An expectation value from energy bounds for a linear-plus-quadratic potential on the half-line

(a) A particle on the half-line x > 0, with ψ(0) = 0, has H = −d²/dx² + V with V = 2x² + x/4 (ħ²/2m = 1). E₀ is its lowest energy. Enclose ⟨x²⟩₀, the average in the eigenstate of energy E₀.
(b) As in (a), with V = 2x² + x/2.
(c) As in (a), with V = 2x² + 2x.

Bounds are rounded outwards (lower ones down, upper ones up). Gaps and percentages come from the rounded numbers as printed.

(a) Writing ψ = xf(x) makes f a radial function in 3 dimensions, with ∇²f = f″ + 2f′/x and weight x².

If H + λO ≥ e, then E₀ + λ⟨O⟩₀ ≥ e. With an upper bound on E₀, each sign of λ bounds ⟨O⟩₀ from one side. Here O = x². The state f = e^(−a²x²/2) has ⟨xⁿ⁺²⟩/⟨xⁿ⟩ = (n + 3)/(2a²) and ⟨x⟩ = 2/(√π·a), and kinetic energy 3a²/2. So ⟨H⟩ = 3a²/2 + 3/a² + 1/(2√π·a), which has a minimum near a = 1.21, and a = 6/5 gives E₀ ≤ 54/25 + 25/12 + 5/(12√π) < 4.479. That decimal is used below.

For real W(x), integrating ‖f′ + Wf‖² by parts gives H = A†A + U, with A = d/dx + W and U = V + div W − W², where div W = W′ + 2W/x (it is enough to treat f that vanish near x = 0). As A†A ≥ 0, H ≥ inf U, and a number lies under U if the difference can be written with no negative term.

With λ = 1/3, V becomes 7x²/3 + x/4. For W = 61x/40 + 1/25,
  div W = 183/40 + 2/(25x) and W² = 3721x²/1600 + 61x/500 + 1/625
  U = 37x²/4800 + 16x/125 + 22867/5000 + 2/(25x)
  x(U − 239/50) = 37x³/4800 + 16x²/125 − 1033x/5000 + 2/25 = (x − 4/5)²(37x/4800 + 36071/528000) + (507/7040)(x − 692/975)² ≥ 0
so H + (1/3)O ≥ 239/50 = 4.78. Hence ⟨O⟩₀ ≥ (239/50 − 4.479)/(1/3) = 903/1000 = 0.903.

With λ = −1/3, V becomes 5x²/3 + x/4. For W = 32x/25,
  div W = 96/25 and W² = 1024x²/625
  U = 53x²/1875 + x/4 + 96/25
  U − 96/25 = 53x²/1875 + x/4 ≥ 0
so H − (1/3)O ≥ 96/25 = 3.84. Hence ⟨O⟩₀ ≤ (96/25 − 4.479)/(−1/3) = 1917/1000 = 1.917.

So 0.903 ≤ ⟨x²⟩₀ ≤ 1.917, a gap of 120% of the observable's standard deviation (0.845). Numerically (uncertified) ⟨x²⟩₀ ≈ 1.0318. On the same scale the lower bound misses it by 15%, and the upper by 105%.

(b) The state f = e^(−a²x²/2) has ⟨xⁿ⁺²⟩/⟨xⁿ⟩ = (n + 3)/(2a²) and ⟨x⟩ = 2/(√π·a), and kinetic energy 3a²/2. So ⟨H⟩ = 3a²/2 + 3/a² + 1/(√π·a), which has a minimum near a = 1.22, and a = 37/30 gives E₀ ≤ 1369/600 + 2700/1369 + 30/(37√π) < 4.712. That decimal is used below.

With λ = 1, V becomes 3x² + x/2. For W = 69x/40 + 7/100,
  div W = 207/40 + 7/(50x) and W² = 4761x²/1600 + 483x/2000 + 49/10000
  U = 39x²/1600 + 517x/2000 + 51701/10000 + 7/(50x)
  x(U − 2781/500) = 39x³/1600 + 517x²/2000 − 3919x/10000 + 7/50 = (x − 2/3)²(39x/1600 + 172319/760000) + (48841/760000)(x − 518/663)² ≥ 0
so H + O ≥ 2781/500 = 5.562. Hence ⟨O⟩₀ ≥ (2781/500 − 4.712) = 17/20 = 0.85.

With λ = −1/3, V becomes 5x²/3 + x/2. For W = 32x/25 + 1/10,
  div W = 96/25 + 1/(5x) and W² = 1024x²/625 + 32x/125 + 1/100
  U = 53x²/1875 + 61x/250 + 383/100 + 1/(5x)
  x(U − 2896/675) = 53x³/1875 + 61x²/250 − 1243x/2700 + 1/5 = (x − 5/6)²(53x/1875 + 36/125) + 7x²/2250 ≥ 0
so H − (1/3)O ≥ 2896/675 > 4.290. Hence ⟨O⟩₀ ≤ (2896/675 − 4.712)/(−1/3) = 1423/1125 < 1.265.

So 0.850 ≤ ⟨x²⟩₀ ≤ 1.265, a gap of 50% of the observable's standard deviation (0.826). Numerically (uncertified) ⟨x²⟩₀ ≈ 1.0046. On the same scale the lower bound misses it by 19%, and the upper by 32%.

(c) The state f = e^(−a²x²/2) has ⟨xⁿ⁺²⟩/⟨xⁿ⟩ = (n + 3)/(2a²) and ⟨x⟩ = 2/(√π·a), and kinetic energy 3a²/2. So ⟨H⟩ = 3a²/2 + 3/a² + 4/(√π·a), which has a minimum near a = 1.31, and a = 13/10 gives E₀ ≤ 507/200 + 300/169 + 40/(13√π) < 6.047. That decimal is used below.

With λ = 3, V becomes 5x² + 2x. For W = 67x/30 + 1/5,
  div W = 67/10 + 2/(5x) and W² = 4489x²/900 + 67x/75 + 1/25
  U = 11x²/900 + 83x/75 + 333/50 + 2/(5x)
  x(U − 399/50) = 11x³/900 + 83x²/75 − 33x/25 + 2/5 = (1089/1000)(x − 20/33)² + 11x³/900 + 53x²/3000 ≥ 0
so H + 3O ≥ 399/50 = 7.98. Hence ⟨O⟩₀ ≥ (399/50 − 6.047)/3 = 1933/3000 > 0.644.

With λ = −1, V becomes x² + 2x. For W = x + 1/2,
  div W = 3 + 1/x and W² = x² + x + 1/4
  U = x + 11/4 + 1/x
  x(U − 19/4) = x² − 2x + 1 = (x − 1)² ≥ 0
so H − O ≥ 19/4 = 4.75. Hence ⟨O⟩₀ ≤ (19/4 − 6.047)/(−1) = 1297/1000 = 1.297.

So 0.644 ≤ ⟨x²⟩₀ ≤ 1.297, a gap of 90% of the observable's standard deviation (0.725). Numerically (uncertified) ⟨x²⟩₀ ≈ 0.8684. On the same scale the lower bound misses it by 31%, and the upper by 59%.